Density-matrix bounds for singlet mercaptocarbene (HCSH) as the C–H1 bond stretches, (8e, 7o)

The model geometry, chosen for the singlet, is planar Cs, with these bond lengths in Å: C–S 1.66; C–H1 1.12; S–H2 1.37. Angles: H1–C–S 102°, H2–S–C 101°. Dihedral: H1–C–S–H2 180°. From there C–H1 is set to r = 1, 1.12, 1.3, 1.6, 1.9, 2.2 and 2.8 Å, the pieces moving rigidly. At each point H is the Coulomb Hamiltonian of 8 electrons in the 7 natural orbitals of a ¹A′ CASSCF/cc-pVDZ solution, with 8 inner orbitals (7 a′, 1 a″) kept full. This finite model is defined by its integrals in double precision, and its lower bounds say nothing about the continuum.

Orbitals at 1.12 Å (Cs labels; main atomic weights):
1 (a′): σ(C–S, C–H1); C 2s 47%, S 3p 25%
2 (a′): σ(C–S, C–H1); C 2p 50%, H1 1s 24%
3 (a″): π(C–S); S 3p 80%, C 2p 20%
4 (a′): on C; C 2p 61%, C 2s 24%
5 (a″): π*(C–S); C 2p 79%, S 3p 20%
6 (a′): σ*(C–S); C 2p 41%, S 3p 36%
7 (a′): σ*(C–H1); H1 1s 51%, C 2p 31%

E(r) is H's lowest singlet eigenvalue, in millihartree (mEh) from −436.457 hartree. The correlation energy will mean its depth below the restricted Hartree–Fock solution of H that is reached from Φ, the closed-shell determinant of these orbitals with most weight in that state. How do the lower bounds hold up along this path, and do MP2 or coupled cluster fall below them?

Energy bounds are rounded outwards (lower ones down, upper ones up), and MP2, CCSD and CCSD(T) energies towards E. The bounds' gaps, and the percentages that follow, come from the printed numbers.

⟨H⟩ is linear in the one- and two-electron density matrices (the moments), so its minimum under conditions that every state obeys is a lower bound, here certified in interval arithmetic. The minimizing moments are called the optimum. With annihilators a, occupations n = a†a and their total N, ⟨B†B⟩ ≥ 0 for any linear combination B of monomials aa (D), a†a† (Q) or a†a (G). For aaa (T1) or a†aa (T2), the three-electron terms cancel in ⟨B†B + BB†⟩ ≥ 0. The moments are spin-invariant, and obey the sum rules ⟨X(N − 8)⟩ = ⟨XS_z⟩ = 0 for X = 1 or a†a.

Full CI gives the trial state Ψ (¹A′), which is numerically exact, so the gaps below are the lower bounds' own slack.
r | natural occupations | weight of Φ | correlation energy | E ≤
1 Å | 1.99 1.98 1.97 1.96 0.06 0.03 0.02 | 0.95 | 65.4 | −58.940
1.12 Å | 1.98 1.98 1.97 1.96 0.06 0.03 0.02 | 0.94 | 69.2 | −70.641
1.3 Å | 1.98 1.97 1.96 1.96 0.06 0.04 0.03 | 0.94 | 75.9 | −60.049
1.6 Å | 1.98 1.97 1.96 1.91 0.09 0.07 0.03 | 0.91 | 89.7 | −21.558
1.9 Å | 1.98 1.96 1.96 1.82 0.18 0.07 0.03 | 0.87 | 108 | 12.942
2.2 Å | 1.98 1.96 1.96 1.68 0.32 0.07 0.03 | 0.80 | 130 | 35.941
2.8 Å | 1.98 1.96 1.96 1.35 0.65 0.06 0.03 | 0.64 | 184 | 55.406

Lower bounds, with each gap as a share of the correlation energy:
r | DQ | DQG | DQG+T1 | DQG+T1+T2
1 Å | −280 (338%) | −65.69 (10%) | −61.77 (4.3%) | −59.180 (0.37%)
1.12 Å | −306 (340%) | −78.11 (11%) | −73.74 (4.5%) | −70.913 (0.39%)
1.3 Å | −319 (341%) | −68.49 (11%) | −63.62 (4.7%) | −60.376 (0.43%)
1.6 Å | −312 (324%) | −31.34 (11%) | −26.08 (5.0%) | −21.970 (0.46%)
1.9 Å | −296 (286%) | 1.89 (10%) | 7.52 (5.0%) | 12.462 (0.44%)
2.2 Å | −286 (248%) | 24.21 (9.0%) | 30.04 (4.5%) | 35.426 (0.40%)
2.8 Å | −288 (187%) | 43.85 (6.3%) | 49.74 (3.1%) | 54.912 (0.27%)
mean seconds | 0.05 | 0.1 | 0.2 | 1.5

Next is the DQG optimum, uncertified. An eigenvalue is the least value of a condition's mean square over B with coefficients of norm 1 (– if above −10⁻⁵).
r | DQG gap | largest difference from Ψ's occupations | T1 eigenvalue | T2 eigenvalue | gap closed by T1
1 Å | 6.75 | 0.014 | −0.0044 | −0.0067 | 58%
1.12 Å | 7.469 | 0.016 | −0.0054 | −0.0079 | 59%
1.3 Å | 8.441 | 0.019 | −0.0077 | −0.010 | 58%
1.6 Å | 9.782 | 0.022 | −0.010 | −0.014 | 54%
1.9 Å | 11.052 | 0.022 | −0.010 | −0.016 | 51%
2.2 Å | 11.731 | 0.020 | −0.013 | −0.019 | 50%
2.8 Å | 11.556 | 0.017 | −0.018 | −0.026 | 51%

At 1.12 Å, Ψ has the leading weights |2222000⟩ 0.943, |2220200⟩ 0.0099, |2202200⟩ 0.0074 (digits are occupations of that point's natural orbitals, in order). The DQG optimum violates T2, for example on orbitals 1, 2 [σ(C–S, C–H1)]. Take B₁ = a†₂↓a₂↑a₁↑ and B₂ = a†₁↓a₂↑a₁↑ (braces are anticommutators).
rounded mean of | Ψ | DQG
{B₁†, B₁} = n₁↑n₂↑(1−n₂↓) + (1−n₁↑)(1−n₂↑)n₂↓ = n₂↓ + n₁↑n₂↑ − n₁↑n₂↓ − n₂↑n₂↓ | 0.0041 | 0.0040
{B₂†, B₂} = n₁↑(1−n₁↓)n₂↑ + (1−n₁↑)n₁↓(1−n₂↑) | 0.0036 | −0.0004
{B₁†, B₂} = −[n₁↑n₂↑ − (1−n₁↑)(1−n₂↑)]a†₁↓a₂↓ = (1 − n₁↑ − n₂↑)a†₁↓a₂↓ | −0.0021 | −0.0023
The last column's −0.0004 for B₂ is already impossible, and the cross term makes it worse. For B = B₁ + 2B₂, ⟨B†B + BB†⟩ = 0.0040 − 4×0.0004 − 4×0.0023 = −0.0068, against 0.0101 in Ψ. Alone, this 2×2 block gives E ≥ −78.05, closing 0.8% of the gap.

That optimum also violates T1, for example on orbitals 2 [σ(C–S, C–H1)], 4 [on C], 6 [σ*(C–S)] and 7 [σ*(C–H1)]. Take B₁ = a₇↑a₄↑a₂↑ and B₂ = a₆↑a₄↑a₂↑.
rounded mean of | Ψ | DQG
{B₁†, B₁} = n₂↑n₄↑n₇↑ + (1−n₂↑)(1−n₄↑)(1−n₇↑) = 1 − n₂↑ − n₄↑ − n₇↑ + n₂↑n₄↑ + n₂↑n₇↑ + n₄↑n₇↑ | 0.0041 | 0.0026
{B₂†, B₂} = n₂↑n₄↑n₆↑ + (1−n₂↑)(1−n₄↑)(1−n₆↑) | 0.0031 | 0.0025
{B₁†, B₂} = [n₂↑n₄↑ − (1−n₂↑)(1−n₄↑)]a†₇↑a₆↑ = −(1 − n₂↑ − n₄↑)a†₇↑a₆↑ | −0.0019 | −0.0035
In the last column the cross term's size exceeds the Cauchy–Schwarz limit √(0.0026×0.0025) = 0.0025. For B = B₁ + B₂, ⟨B†B + BB†⟩ = 0.0026 + 0.0025 − 2×0.0035 = −0.0019, against 0.0034 in Ψ. Alone, this 2×2 block gives E ≥ −78.09, closing 0.3% of the gap.

At 2.2 Å, where the DQG gap is largest in mEh, Ψ has the leading weights |2222000⟩ 0.797, |2220200⟩ 0.151, |2112011⟩ 0.0078. The DQG optimum violates T2, for example on orbitals 1 [σ(C–S)], 2 [π(C–S)], 3 [on C] and 6 [π*(C–S)]. Take B₁ = a†₆↓a₃↑a₂↑, B₂ = a†₆↓a₂↑a₁↑ and B₃ = a†₃↓a₆↑a₂↑.
rounded mean of | Ψ | DQG
{B₁†, B₁} = n₂↑n₃↑(1−n₆↓) + (1−n₂↑)(1−n₃↑)n₆↓ = n₆↓ + n₂↑n₃↑ − n₂↑n₆↓ − n₃↑n₆↓ | 0.9551 | 0.9499
{B₂†, B₂} = n₁↑n₂↑(1−n₆↓) + (1−n₁↑)(1−n₂↑)n₆↓ | 0.9549 | 0.9497
{B₃†, B₃} = n₂↑(1−n₃↓)n₆↑ + (1−n₂↑)n₃↓(1−n₆↑) | 0.0116 | 0.0104
{B₁†, B₂} = −[n₂↑(1−n₆↓) − (1−n₂↑)n₆↓]a†₃↑a₁↑ = −(n₂↑ − n₆↓)a†₃↑a₁↑ | 0.0024 | 0.0072
{B₁†, B₃} = −[n₂↑ + (1−n₂↑)]a†₃↑a†₃↓a₆↓a₆↑ = −a†₃↑a†₃↓a₆↓a₆↑ | 0.0885 | 0.0997
{B₂†, B₃} = [n₂↑ + (1−n₂↑)]a†₁↑a†₃↓a₆↓a₆↑ = a†₁↑a†₃↓a₆↓a₆↑ | 0.0439 | 0.0573
For B = B₁ + B₂ − 11B₃, the last column gives ⟨B†B + BB†⟩ = 0.9499 + 0.9497 + 121×0.0104 + 2×0.0072 − 22×0.0997 − 22×0.0573 = −0.2816, against 0.4056 in Ψ. Alone, this 3×3 block gives E ≥ 24.32, closing 0.9% of the gap.

That optimum also violates T1, for example on orbitals 3 [on C], 4 [σ(C–H1)] and 5 [σ*(C–H1)]. For B = a₅↑a₄↓a₃↑, {B†, B} = n₃↑n₄↓n₅↑ + (1−n₃↑)(1−n₄↓)(1−n₅↑) = 1 − n₃↑ − n₄↓ − n₅↑ + n₃↑n₄↓ + n₃↑n₅↑ + n₄↓n₅↑ has the mean 0.0022 in Ψ, but −0.0019 in that optimum. Alone, this inequality gives E ≥ 24.24, closing 0.3% of the gap.

At 2.8 Å, Ψ has the leading weights |2222000⟩ 0.644, |2220200⟩ 0.305, |2112011⟩ 0.0061. The DQG optimum violates T2, for example on orbitals 2 [π(C–S)], 4 [σ(C–H1)], 5 [σ*(C–H1)] and 6 [π*(C–S)]. Take B₁ = a†₅↓a₆↑a₄↑ and B₂ = a†₆↓a₆↑a₂↑.
rounded mean of | Ψ | DQG
{B₁†, B₁} = n₄↑(1−n₅↓)n₆↑ + (1−n₄↑)n₅↓(1−n₆↑) = n₅↓ − n₄↑n₅↓ + n₄↑n₆↑ − n₅↓n₆↑ | 0.331 | 0.323
{B₂†, B₂} = n₂↑n₆↑(1−n₆↓) + (1−n₂↑)(1−n₆↑)n₆↓ | 0.002 | 0.002
{B₁†, B₂} = −[n₆↑ + (1−n₆↑)]a†₄↑a†₆↓a₅↓a₂↑ = −a†₄↑a†₆↓a₅↓a₂↑ | −0.019 | −0.046
In the last column the cross term's size exceeds the Cauchy–Schwarz limit √(0.323×0.002) = 0.025. For B = B₁ + 5B₂, ⟨B†B + BB†⟩ = 0.323 + 25×0.002 − 10×0.046 = −0.087, against 0.191 in Ψ. Alone, this 2×2 block, the better of two tried, gives E ≥ 43.92, closing 0.6% of the gap.

MP2, CCSD (iterated from the CISD amplitudes) and CCSD(T) are floating-point values for the same H, on the restricted Hartree–Fock solution that Φ relaxes to.
r | HOMO–LUMO gap (hartree) | MP2 | CCSD | CCSD(T)
1 Å | 0.54 | −42.5 | −57.25 | −58.59
1.12 Å | 0.54 | −52.7 | −68.90 | −70.28
1.3 Å | 0.54 | −39.5 | −58.20 | −59.66
1.6 Å | 0.52 | 5.2 | −19.5 | −21.11
1.9 Å | 0.49 | 48.6 | 15.2 | 13.42
2.2 Å | 0.39 | 83.1 | 38.3 | 36.37
2.8 Å | 0.26 | 122.5 | 57.6 | 55.448
All the values shown lie above the upper bounds, and so above E.

One point's lower bound and another's upper bound enclose E(2.8 Å) − E(1.12 Å), which the trial energies put at 126.047.
conditions | at least | at most | width over that
DQG | 43.85 − (−70.641) = 114.491 | 55.406 − (−78.11) = 133.516 | 15%
DQG+T1 | 49.74 − (−70.641) = 120.381 | 55.406 − (−73.74) = 129.146 | 7.0%
DQG+T1+T2 | 54.912 − (−70.641) = 125.553 | 55.406 − (−70.913) = 126.319 | 0.61%
DQG proves that 1.12 Å is the lowest of these points in this orbital space, whereas DQ cannot rule out 1 Å, 1.3 Å, 1.6 Å, 1.9 Å, 2.2 Å or 2.8 Å.